Local-energy lower bounds in the ¹Pᵉ sector of charges −1, −1, +2 with masses 1, 1, 0.5

Particles 1, 2 and 3 have charges −1, −1, +2 and masses 1, 1, 0.5, and move in continuous space. The first two are identical, with spin ½. With ħ = 1,
H = p₁²/2 + p₂²/2 + p₃² − 2/r₁ − 2/r₂ + 1/r₁₂,
where r₁ and r₂ are measured from particle 3 and p₃ = −p₁ − p₂.
The ¹Pᵉ sector has L = 1, even parity and symmetry in the positions of 1 and 2. It has no s orbitals, so its continuum starts at E∞ = −1/6, the 2p energy of the pair (1, 3), whose reduced mass is 1/3. Bound the bottom E₁ of its spectrum from below without knowing any higher level, with gaps relative to the binding energy B = E∞ − E₁.

Bounds and the final range are rounded outwards (lower ends down, upper ends up). Gaps come from the printed numbers.

Barta's inequality. Every function of the sector with L_z = 1 is A times a function of r₁, r₂, r₁₂, with wⱼ = xⱼ + iyⱼ and A = w₁z₂ − z₁w₂. Exchange symmetry forces a node on r₁ = r₂. Take φ = N exp(−S) with N = A(r₂² − r₁²), which needn't be normalizable. Writing ψ = φf gives ⟨H⟩ = ∫ |φ|² Σᵢ|∇ᵢf|²/(2mᵢ) + ⟨Hφ/φ⟩, so E₁ is at least the infimum of the local energy Hφ/φ = V + Σᵢ(ΔᵢS − |∇ᵢS|² + 2∇ᵢS·∇ᵢN/N)/(2mᵢ), as the kinetic energy annihilates N. The poles of the potential V cancel if S's slope in each distance is exactly that pair's reduced mass times its attraction, divided by 1 plus the order of N's zero where that pair meets, here (1/3) × 2/2 and −0.5 × 1/3. That gives S₀ = (1/3)r₁ + (1/3)r₂ − (1/6)r₁₂ and, with θᵢ the angle at particle i,
Hφ/φ = −13/36 + (1/18) cos θ₁ + (1/18) cos θ₂ − (2/9) cos θ₃ + (2 + (4/3) cos θ₃)/(r₁ + r₂),
whose last term is positive and vanishes far out. The rest is least on a straight line, since a stationary triangle would need all three cosines' coefficients to share a strict sign. With particle 1, 2 or 3 in the middle it is −7/12, −7/12 or −1/36, so E₁ ≥ −7/12. Dropping the repulsion and p₃² gives −13/18, which is worse. From above, 142 Hylleraas terms give E₁ ≤ −0.1975097, which sets the scale B ≈ 0.03084.

Cubic corrections. Take S = S₀ + P/(ℓ² + r₁² + r₂²) with ℓ = 20, where the cubic P leaves those slopes unchanged wherever two particles meet. Hφ/φ is concave in P, so the best P solves a convex problem. Its terms were dropped one at a time, always the one least missed on a sample of triangles. The table admits them in the reverse order, and gives the best bound so far:
term added | E₁ ≥ | gap/B
(r₁³ + r₂³) | −0.382 | 6.0
(r₁ + r₂)(r₁r₂ − r₁₂²) | −0.317 | 3.9
[r₁r₂(r₁ + r₂ − r₁₂) + r₁₂(r₁² + r₂²)/2] | −0.303 | 3.4
r₁₂³ | −0.2625 | 2.1
r₁₂² | −0.2441 | 1.5
(r₁² + r₂²) | −0.244 | 1.5
With all the terms, ℓ = 9 gives −0.2635, ℓ = 50 gives −0.2764 and ℓ = 100 gives −0.311.

Certificates. Clearing denominators turns Hφ/φ − E into a polynomial of degree 12, and its Bernstein coefficients are checked to be nonnegative on boxes of size and shape that cover all triangles, however large. With P's coefficients rounded, which can cost a little,
P = −0.28(r₁³ + r₂³) proves E₁ ≥ −0.383;
P = −0.2(r₁³ + r₂³) − 0.11(r₁ + r₂)(r₁r₂ − r₁₂²) proves E₁ ≥ −0.319;
P = 1.39r₁₂² − 0.242(r₁³ + r₂³) − 0.113r₁₂³ − 0.216(r₁ + r₂)(r₁r₂ − r₁₂²) + 0.208[r₁r₂(r₁ + r₂ − r₁₂) + r₁₂(r₁² + r₂²)/2] proves E₁ ≥ −0.2449. On a few triangles, the local energy of S₀ compares as follows with that for the last P, whose three parts use the unrounded slopes:
r₁, r₂, r₁₂ | Hφ/φ for S₀ | S's three slopes | V | terms linear in S | quadratic term | Hφ/φ
7, 14, 7 | −0.425 | 0.290, 0.174, −0.0559 | −0.286 | 0.353 | −0.282 | −0.215
7, 14, 14 | −0.243 | 0.302, 0.196, −0.00453 | −0.357 | 0.354 | −0.223 | −0.226
7, 14, 21 | 0.004 | 0.343, 0.243, −0.00467 | −0.381 | 0.326 | −0.096 | −0.151
7, 35, 28 | −0.504 | 0.320, 0.0614, 0.0733 | −0.307 | 0.330 | −0.185 | −0.162
28, 35, 7 | −0.530 | 0.236, 0.150, −0.0843 | 0.014 | 0.029 | −0.202 | −0.159
42, 56, 70 | −0.263 | 0.208, 0.0886, 0.120 | −0.069 | 0.020 | −0.115 | −0.164

What holds the cubic bound down at ℓ = 20. The dual optimum (uncertified) is a distribution over the triangles where Hφ/φ is least, here with r₁ ≤ r₂. Each row merges nearby triangles and shows the heaviest:
weight | r₁, r₂, r₁₂
51% | 15.5, 15.6, 26.0
19% | 7.35, 7.35, ≈ 0 (flat)
15% | ≈ 0, 16.9, 16.9 (flat)
8% | infinitely large, as 1.00 : 1.00 : ≈ 0 (flat)
7% | infinitely large, as ≈ 0 : 1.00 : 1.00 (flat)
< 1% | all others

Higher degrees. Take S = S₀ + P/(ℓ² + r₁² + r₂²)ⁿ, with P of degree 2n + 1 and ℓ from a coarse scan:
n | coefficients | ℓ | E₁ ≥ | gap/B | seconds
1 | 6 | 20 | −0.244 | 1.5 | 0.3
2 | 23 | 30 | −0.19986 | 0.076 | 2
3 | 55 | 30 | −0.197645 | 0.0044 | 8
4 | 106 | 30 | −0.1975303 | 6.7e-4 | 60
So −0.1975303 ≤ E₁ ≤ −0.1975097. The binding energy lies between 0.0308430 and 0.0308637.